Band bottom of a hexagonal array of dots and antidots with plane group p31m

A particle in the infinite continuum has H = −∇²/(4π²) + V. The cell is spanned by two unit vectors 120° apart. With centres in fractional coordinates, V = −25 in discs of radius 0.1 centred at (1/3, 2/3) and (2/3, 1/3); V = 25 in discs of radius 0.14 centred at (0, 1/3), (1/3, 0) and (2/3, 2/3); and V = 0 elsewhere. Bound its least energy E₀.

Bounds are rounded outwards (lower ones down, upper ones up), and each term in a sum's upper bound is rounded up. Percentage widths come from the printed numbers.

The discs fill f = 2×π×0.1²/(√3/2) ≈ 0.07255 and 3×π×0.14²/(√3/2) ≈ 0.213303 of the cell. So ⟨V⟩ ≈ 3.5188, its variance is σ² ≈ 166.28, and −25 ≤ E₀ ≤ 3.52. Wave vectors are listed in the reciprocal basis, so exp(2πi G·r) is periodic for integers G = (h, j), and |G|² = (4/3)[h² + hj + j²]. The ground state is periodic, and every wave but the constant has kinetic energy t = |G|² ≥ 4/3. Temple's bound fails, since 4/3 − 25 doesn't exceed ⟨V⟩. Capping all those t at 4/3 lowers H to 4/3 + V minus 4/3 times the projector on the constant. So E is a lower bound if 4/3 + V − E is positive, with harmonic mean at least 4/3. At E = −23.77 that mean is 1/(0.07255/(4/3 − 1.23) + 0.213303/(4/3 + 48.77) + 0.714147/(4/3 + 23.77)) ≈ 1.361.

The Fourier coefficients are V(G) = Σ V f F S, where F = 2J₁(x)/x at x = 2π|G| × radius, and S is the mean of exp(−2πi G·r) over the centres. Let w sum |V(G)|² over a set of equivalent G, so that by Parseval the w total σ². Off the constant, H ≥ t − 25, so by the Schur complement any E below −71/3 with Σ w/(t − 25 − E) ≤ ⟨V⟩ − E is a lower bound. Try E = −25.78, with F and w calculated from unrounded values:

G | count | t | x | F | S | w | w/(t + 0.78) ≤
(1, 0) | 6 | 4/3 | 0.73, 1.02 | 0.936, 0.876 | −0.5, 0 | 4.320 | 2.045
(1, 1) | 6 | 4 | 1.26, 1.76 | 0.815, 0.660 | 1, −0.5 − 0.866i | 118.636 | 24.820
(2, 0) | 6 | 16/3 | 1.45, 2.03 | 0.759, 0.566 | −0.5, 0 | 2.842 | 0.465
(2, 1) | 12 | 28/3 | 1.92, 2.69 | 0.605, 0.332 | −0.5, 0 | 3.612 | 0.358
(3, 0) | 6 | 12 | 2.18, 3.05 | 0.514, 0.211 | 1, 1 | 0.2222 | 0.018
(2, 2) | 6 | 16 | 2.51, 3.52 | 0.393, 0.074 | 1, −0.5 + 0.866i | 5.653 | 0.337
(3, 1) | 12 | 52/3 | 2.62, 3.66 | 0.357, 0.038 | −0.5, 0 | 1.255 | 0.070
(4, 0) | 6 | 64/3 | 2.90, 4.06 | 0.258, −0.044 | −0.5, 0 | 0.3290 | 0.015

The remaining 29.41, or 18% of σ², has t ≥ 76/3 and adds at most 1.127. The total, 29.255, is under ⟨V⟩ − E ≥ 29.298, so E₀ ≥ −25.78, which is worse than −23.77, and even than min V.

Now keep all waves below t = Λ, and write [g] for a function's matrix in them. Schur's bound subtracts ([V²] − [V]²)/(Λ − 25 − E) from [V]. Capping the kinetic energy at Λ replaces [V] by [1/(Λ + V − E)]⁻¹ − Λ + E, since a positive g is at least [1/g]⁻¹. Either way, E is a lower bound if t plus that matrix has no eigenvalue below E.

waves | Λ | Ritz (upper) | Schur | capped | width/(⟨V⟩ − E₀) | time
1 | 4/3 | 3.52 | −28.81 | −23.77 | 134% | 5 ms
7 | 4 | −4.00 | −28.88 | −21.83 | 88% | 8 ms
19 | 28/3 | −9.89 | −26.48 | −19.38 | 47% | 9 ms
73 | 28 | −16.49 | −18.79 | −17.41 | 4.5% | 23 ms
199 | 76 | −16.73 | −17.05 | −16.98 | 1.2% | 0.1 s
595 | 676/3 | −16.823 | −16.870 | −16.867 | 0.22% | 2.8 s

So −16.867 ≤ E₀ ≤ −16.823. The table's percentages take ⟨V⟩ − E₀ as 20.3418. From 73 waves on, the width falls about as Λ^−1.5. The Ritz state has kinetic energy 5.9, and 91% and 0.0074% of its weight in the two sets of discs, which fill 7.3% and 21%.

Second-order perturbation theory has Σw/t ≈ 3.2400 + 29.6590 + 0.5329 + 0.3870 + 0.0185 + 0.3533 + 0.0724 + 0.0154, plus at most 1.161. Its energy, in [−31.93, −30.75], is provably too low.

At other strengths:

V scaled by | ⟨V⟩ | capped, one wave | E₀ from 199 waves
−1 | −3.52 | −23.97 | [−20.172, −20.073]
0.25 | 0.88 | −5.04 | [−1.571, −1.545]
1 | 3.52 | −23.77 | [−16.98, −16.73]
4 | 14.08 | −98.77 | [−89.8, −88.6]